A Schur complement for the transverse-field Ising model on a square pyramid

The bonds ⟨ij⟩ are 1–2, 1–4, 1–5, 2–3, 2–5, 3–4, 3–5, 4–5. With Pauli matrices, H = Σ J ZᵢZⱼ − Σ h Xᵢ. Enclose the lowest eigenvalue E₀ for
  (a) J = 2; h = 1
  (b) J = 1; h = 4
  (c) J = 1; h = 1

Bounds, including intermediate ones, are rounded outwards (lower ones down, upper ones up). Percentages come from the rounded numbers as printed.

(a) No off-diagonal element is positive, so by Perron–Frobenius some ground state is nonnegative and has every symmetry. Up to the site permutations (1 2 3 4) and (1 3), and flipping all spins, the amplitudes (with their weights) are ψ₁ on ↑↑↑↑↑ (2), ψ₂ on ↓↑↑↑↑ (8), ψ₃ on ↑↑↑↑↓ (2), ψ₄ on ↓↓↑↑↑ (8), ψ₅ on ↓↑↓↑↑ (4), ψ₆ on ↓↑↑↑↓ (8). The weight w counts the configurations that share an amplitude. H is symmetric for the squared norm Σ wψ², and ⟨H⟩ = Σ wψ(Hψ)/Σ wψ². On the amplitudes, H acts as
  (Hψ)₁ = 16ψ₁ − 4ψ₂ − ψ₃
  (Hψ)₂ = −ψ₁ + 4ψ₂ − 2ψ₄ − ψ₅ − ψ₆
  (Hψ)₃ = −ψ₁ − 4ψ₆
  (Hψ)₄ = −2ψ₂ − ψ₄ − 2ψ₆
  (Hψ)₅ = −2ψ₂ − 9ψ₅ − 2ψ₆
  (Hψ)₆ = −ψ₂ − ψ₃ − 2ψ₄ − ψ₅ − 4ψ₆

Single out ψ₅, which has the lowest diagonal entry. Call its index a, and write Hₐₖ for the coefficient of ψₖ in (Hψ)ₐ. The block Q of the other amplitudes has no positive off-diagonal element. So for any positive vector u, it exceeds the diagonal matrix of the ratios dₖ = (Qu)ₖ/uₖ by a sum of squares. Eliminating those amplitudes then proves H ≥ E, if E is below every dₖ and Σₖ HₐₖHₖₐ/(dₖ − E) ≤ Hₐₐ − E. With u = (1, …, 1) the ratios are 11, 0, −5, −5, −8, and E = −10.14 passes:
  2/(0 + 10.14) + 2/(−8 + 10.14) ≤ 1.1319 ≤ −9 + 10.14 = 1.14.

With u = (1, 1, 1, 1, 2) the ratios are 11, −1, −9, −7, −6, and E = −9.77 passes:
  2/(−1 + 9.77) + 2/(−6 + 9.77) ≤ 0.7586 ≤ −9 + 9.77 = 0.77.

For an upper bound, ψ = (1, 3, 3, 2, 28, 7) has Hψ = (1, −28, −29, −22, −272, −66) and ⟨H⟩ = (2 − 672 − 174 − 352 − 30464 − 3696)/(2 + 72 + 18 + 32 + 3136 + 392) = −8839/913 ≤ −9.6812. Second-order perturbation theory, Hₐₐ − Σₖ HₐₖHₖₐ/(Hₖₖ − Hₐₐ), gives −9 − 2/13 − 2/5 ≈ −9.554, provably too high.

Hence −9.77 ≤ E₀ ≤ −9.6812, a gap of 5.3% of the trial energy's depth below the best unsymmetrized configuration (at −8). Numerically (uncertified) E₀ ≈ −9.6864, so the lower bound has 94% of the slack.

(b) Now
  (Hψ)₁ = 8ψ₁ − 16ψ₂ − 4ψ₃
  (Hψ)₂ = −4ψ₁ + 2ψ₂ − 8ψ₄ − 4ψ₅ − 4ψ₆
  (Hψ)₃ = −4ψ₁ − 16ψ₆
  (Hψ)₄ = −8ψ₂ − 4ψ₄ − 8ψ₆
  (Hψ)₅ = −8ψ₂ − 8ψ₅ − 8ψ₆
  (Hψ)₆ = −4ψ₂ − 4ψ₃ − 8ψ₄ − 4ψ₅ − 2ψ₆

Single out ψ₅. With u = (1, …, 1) the ratios are −12, −14, −20, −20, −18, and E = −21.54 passes:
  32/(−14 + 21.54) + 32/(−18 + 21.54) ≤ 13.2836 ≤ −8 + 21.54 = 13.54.

For an upper bound, ψ = (5, 7, 8, 8, 10, 9) has Hψ = (−104, −146, −164, −160, −208, −182) and ⟨H⟩ = (−1040 − 8176 − 2624 − 10240 − 8320 − 13104)/(50 + 392 + 128 + 512 + 400 + 648) ≤ −20.4244. Second-order perturbation theory gives −8 − 16/5 − 16/3 ≈ −16.533, provably too high.

Hence −21.54 ≤ E₀ ≤ −20.4244, a gap of 6.8% of the trial energy's depth below the best unsymmetrized configuration (at −4). Numerically E₀ ≈ −20.4314, so the lower bound has over 99% of the slack.

(c) Now
  (Hψ)₁ = 8ψ₁ − 4ψ₂ − ψ₃
  (Hψ)₂ = −ψ₁ + 2ψ₂ − 2ψ₄ − ψ₅ − ψ₆
  (Hψ)₃ = −ψ₁ − 4ψ₆
  (Hψ)₄ = −2ψ₂ − ψ₄ − 2ψ₆
  (Hψ)₅ = −2ψ₂ − 5ψ₅ − 2ψ₆
  (Hψ)₆ = −ψ₂ − ψ₃ − 2ψ₄ − ψ₅ − 2ψ₆

Single out ψ₅. With u = (1, …, 1) the ratios are 3, −2, −5, −5, −6, and E = −7.24 passes:
  2/(−2 + 7.24) + 2/(−6 + 7.24) ≤ 1.9946 ≤ −5 + 7.24 = 2.24.

With u = (2, 3, 4, 3, 5) the ratios are 0, −7/3, −11/2, −19/3, −23/5, and E = −6.52 passes:
  2/(−7/3 + 6.52) + 2/(−23/5 + 6.52) ≤ 1.5194 ≤ −5 + 6.52 = 1.52.

For an upper bound, ψ = (2, 5, 6, 5, 19, 9) has Hψ = (−10, −30, −38, −33, −123, −58) and ⟨H⟩ = (−40 − 1200 − 456 − 1320 − 9348 − 4176)/(8 + 200 + 72 + 200 + 1444 + 648) = −4135/643 ≤ −6.4307. Second-order perturbation theory gives −5 − 2/7 − 2/3 ≈ −5.952, provably too high.

Hence −6.52 ≤ E₀ ≤ −6.4307, a gap of 3.7% of the trial energy's depth below the best unsymmetrized configuration (at −4). Numerically E₀ ≈ −6.4336, so the lower bound has 97% of the slack.